Quantum free energy of two coupled double wells at T = 1

With ħ and Boltzmann's constant 1, H = (p_x² + p_y²)/2 + V on the whole plane, and V = −(1/4)x² − (1/2)xy − (1/4)y² + x⁴ + y⁴. Bound F = −T ln Z, where Z = tr e^(−H/T).

Bounds are rounded outwards (lower ones down, upper ones up), and the gaps between them come from the printed numbers, unless stated otherwise.

Take a Gaussian state centred at 0 with covariances [7/20, 1/20; 1/20, 7/20] in position and [4/3, 0; 0, 4/3] in momentum. By Wick, ⟨x⁴⟩ = 147/400, ⟨y⁴⟩ = 147/400, ⟨x²⟩ = 7/20, ⟨xy⟩ = 1/20 and ⟨y²⟩ = 7/20, so ⟨H⟩ = 4/3 + 147/400 + 147/400 − 7/80 − 1/40 − 7/80 = 1121/600. The covariances' product has eigenvalues (n + ½)² = 2/5, 8/15, and those Bose occupations give the entropy S = Σ[(n + 1)ln(n + 1) − n ln n] ≈ 1.0018. Any state has ⟨H⟩ − TS ≥ F (Gibbs–Bogoliubov), so F ≤ 0.8666.

Oscillator states |n,m⟩ of frequencies 2 and 2 have ⟨H⟩ = (3/8)n² + (3/8)m² + (5/4)n + (5/4)m + 5/4, whose lowest values are 1.250, 2.875, 2.875, 4.500, 5.250, 5.250. By Peierls's inequality their Boltzmann factors sum to at most Z, so all those with n, m ≤ 17 together give F ≤ 0.8588.

From below, V = (13/12)x² − (1/2)xy + (13/12)y² − 8/9 + P with P = (x² − 2/3)² + (y² − 2/3)² ≥ 0. Dropping P lowers every level, and leaves a harmonic well with floor −8/9, Hessian [13/6, −1/2; −1/2, 13/6] and ω² = 5/3, 8/3. The floor plus Σ T ln(2 sinh(ω/2T)), about −0.88889 + 0.32392 + 0.59916, gives F ≥ 0.0341.

Golden–Thompson, tr e^(A+B) ≤ tr e^A e^B, puts F above its classical value: Z ≤ (T/2π) ∫e^(−V/T). The first factor is 0.15915, and interval arithmetic puts the integral at most 3.9961, so F ≥ 0.4525.

Jensen's inequality for paths about their centroid (Feynman–Hibbs) smears V with variance 1/(12T) = 1/12 into x⁴ + y⁴ + (1/4)x² − (1/2)xy + (1/4)y². The same formula then bounds Z from below, with an integral of at least 2.83095, so F ≤ 0.7973.

Another split, picked for its gap in a larger basis, is V = (19/4)x² − (1/2)xy + (19/4)y² − 25/2 + P with P = (x² − 5/2)² + (y² − 5/2)². Now keep P, and let Π project on the harmonic well's states of few quanta. The levels of ΠHΠ bound F from above. Replacing P by the smaller PΠ(ΠPΠ)⁻¹ΠP (Bazley–Fox) bounds it from below, and changes only finitely many harmonic levels, so the rest sum exactly. Gaps are relative to the estimated mean energy above V's minimum, Δ ≈ 1.98.
quanta | states | F ≥ | F ≤ | gap/Δ | time
1 | 3 | −4.504 | 1.322 | 294% | <0.01 s
2 | 6 | −1.926 | 0.973 | 146% | <0.01 s
4 | 15 | 0.696 | 0.796 | 5.1% | <0.01 s
6 | 28 | 0.7738 | 0.7774 | 0.18% | 0.01 s
8 | 45 | 0.77530 | 0.77559 | 0.015% | 0.02 s
12 | 91 | 0.7753881 | 0.7753911 | 0.00015% | 0.04 s
16 | 153 | 0.7753888 | 0.7753890 | 1.0×10⁻⁵% | 0.08 s
With 28 states the first levels lie in [1.1804, 1.1807], [2.640, 2.648], [2.946, 2.952], [4.320, 4.329], [5.027, 5.037], [5.12, 5.14]. With the first split, 45 states would leave an unrounded gap of 0.38% of Δ. That split's harmonic bound beats the first row's lower bound.

These are the bounds on F over a range of temperatures, with each simple method's parameters chosen anew.
T | harmonic: F ≥ | classical: F ≥ | 153 states | Gaussian: F ≤ | Peierls: F ≤ | Hibbs: F ≤
2 | −2.003 | −1.048 | [−0.814, −0.813] | −0.607 | −0.672 | −0.807
1 | 0.034 | 0.452 | [0.775, 0.776] | 0.867 | 0.859 | 0.798
1/2 | 0.603 | 0.696 | [1.139, 1.140] | 1.186 | 1.190 | 1.216
1/4 | 0.703 | 0.565 | [1.179, 1.180] | 1.218 | 1.223 | 1.529